Five neutrons in the 0j15/2 shell with a schematic force: bounds on the lowest I = 15/2 level

Five neutrons occupy one j = 15/2 orbit, a finite basis of 16 states. In MeV,
H = −3 n₀ − n₄ − 2 n₆ − 3 n₈ − 2 n₁₀ − n₁₂ + 2 n₁₄,
where n_J counts the pairs of angular momentum J = 0, 2, …, 14. Bound E, the lowest of the 13 levels with total spin I = 15/2.

Bounds are rounded outwards (lower ones down, upper ones up), and the certificate's collected terms down. Gaps and percentages come from the printed numbers.

⟨H⟩ depends only on the mean n_J ≥ 0, so minimizing it under any conditions that every state obeys bounds E from below. There are 5·4/2 = 10 pairs, so E ≥ 10·(−3) = −30. Written as a sum over pairs, I² fixes X = 6 n₂ + 20 n₄ + 42 n₆ + 72 n₈ + 110 n₁₀ + 156 n₁₂ + 210 n₁₄ at I(I + 1) + 5·3·j(j + 1) = 255/4 + 3825/4 = 1020. These sum rules give −22.86, at n₈ = 45/7 and n₁₂ = 25/7.

The square of the rank-k multipole operator (k = 2, …, 15) can't be negative. Recoupled into pairs, it is G_k = 5 + 2 Σ R_k(J) n_J ≥ 0, with R_k(J) = −16{15/2 15/2 J; 15/2 15/2 k} (a 6j symbol). With v particles unpaired (the seniority), the quasi-spin Casimir gives n₀ = (5 − v)(13 − v)/32. The levels divide into 1 with v = 1, 2 with v = 3 and 10 with v = 5, so n₀ ≤ 3/2.

Of these 15 inequalities the minimum violates two. Each step imposes the violated one that raises the bound most. Bounds come from the unrounded minima.
1. G₂ = 5 + (3570 n₀ + 3074 n₂ + 2010 n₄ + 602 n₆ − 798 n₈ − 1710 n₁₀ − 1526 n₁₂ + 490 n₁₄)/1785 is −0.927 there. Imposing G₂ ≥ 0 gives E ≥ −22.10, at n₀ ≈ 0.442, n₈ ≈ 5.61 and n₁₂ ≈ 3.95. In its place, G₈ (which was −1.8) would give −22.73.
2. G₈ = 5 + (965770 n₀ − 215878 n₂ − 150190 n₄ + 305762 n₆ − 313158 n₈ + 293930 n₁₀ − 359086 n₁₂ − 72670 n₁₄)/482885 is −0.69 there. Imposing G₈ ≥ 0 gives E ≥ −21.96, at n₀ ≈ 0.505, n₈ ≈ 5.27, n₁₀ ≈ 0.406 and n₁₂ ≈ 3.82.
Now all 15 hold. For a certificate, subtract the conditions with rounded multipliers, collect terms, and give all 10 pairs the lowest coefficient:
H ≥ H − 0.557 G₂ − 0.213 G₈ − 0.0268 (X − 1020)
≥ 23.4860 − 4.5400 n₀ − 1.0249 n₂ − 2.0970 n₄ − 3.4484 n₆ − 4.5425 n₈ − 4.5441 n₁₀ − 4.5463 n₁₂ − 3.7489 n₁₄
≥ 23.4860 − 10·4.5463 ≥ −21.98. The unrounded certificate, which isn't printed, proves the stronger −21.96.
Leaving out one group at a time, the linear program falls to −22.86 without the even-rank G_k, and can spare seniority or the odd-rank G_k.

Trial states in this sector bound E from above. The one of seniority 1, with n_J ≈ 1.50, 0.36, 0.64, 0.93, 1.21, 1.50, 1.79, 2.07, gives E ≤ −11.28. One of greatest G₂, with n_J ≈ 0.50, 0.70, 2.02, 1.33, 1.08, 0.34, 0.76, 3.27, gives E ≤ −4.33. The best I = 15/2 vector in 139 determinants (10 ms), with n_J ≈ 0.02, 0.02, 0.37, 1.54, 3.26, 1.89, 1.90, 0.99, gives E ≤ −16.99. The best vector's excess of 4.99 MeV over −21.98 comes from the certificate's terms (multiplier times value in the unrounded state), led by 1.0979·1.54 for n₆ (34%), 2.4493·0.373 for n₄ (18%), 0.7974·0.990 for n₁₄ (16%), 0.557·1.39 for G₂ (16%) and 0.213·3.35 for G₈ (14%).

For O of the form a†a†a† (T1) or a†a†a (T2), the three-body terms of O†O + OO† ≥ 0 cancel, which leaves 40 matrix conditions on the n_J, of size ≤ 8. Step 2 violates 13, above all T2 at rank 3/2. That one implies 103 n₀ + 22 n₂ + 8 n₄ + 143 n₆ − 8 n₈ + 82 n₁₀ − 53 n₁₂ + 14 n₁₄ ≥ 0, where step 2 has −159, and this cut alone gives −21.48. With all 40, a minimum (uncertified) has n_J ≈ 0.33, 0.00, 0.30, 0.80, 4.18, 0.81, 2.95, 0.61.
conditions | E ≥ | gap | time
sum rules | −22.86 | 67% | <1 ms
linear program | −21.96 | 56% | 1 ms
+ T1 | −21.96 | 56% | 20 ms
+ T2 | −18.81 | 21% | 70 ms
Gaps to the upper bound are shares of the 8.82 MeV of binding below −8.17, the mean energy of all states. So −18.81 ≤ E ≤ −16.99 MeV, with the lower bound from the T2 row, whose own certificate isn't printed.

Nearby spins have these numbers of levels, two lower bounds and upper bound.
I | levels | linear program | + T1, T2 | E ≤
7/2 | 8 | −23.24 | −20.01 | −16.50
9/2 | 9 | −23.00 | −19.79 | −17.79
11/2 | 11 | −22.71 | −19.51 | −17.48
13/2 | 11 | −22.36 | −19.18 | −16.87
15/2 | 13 | −21.96 | −18.81 | −16.99
17/2 | 12 | −21.50 | −18.37 | −16.32
19/2 | 13 | −20.99 | −17.88 | −16.14
21/2 | 12 | −20.43 | −17.33 | −15.18
The ground state lies at or below −17.79. Run on all 27 possible spins, listed or not, the linear program leaves I ≤ 27/2 for it, the least bound among the rest being −17.39 at I = 29/2. Adding T1 and T2 leaves I ≤ 19/2, the least bound among the rest being −17.39 at I = 29/2, where only the linear program was run.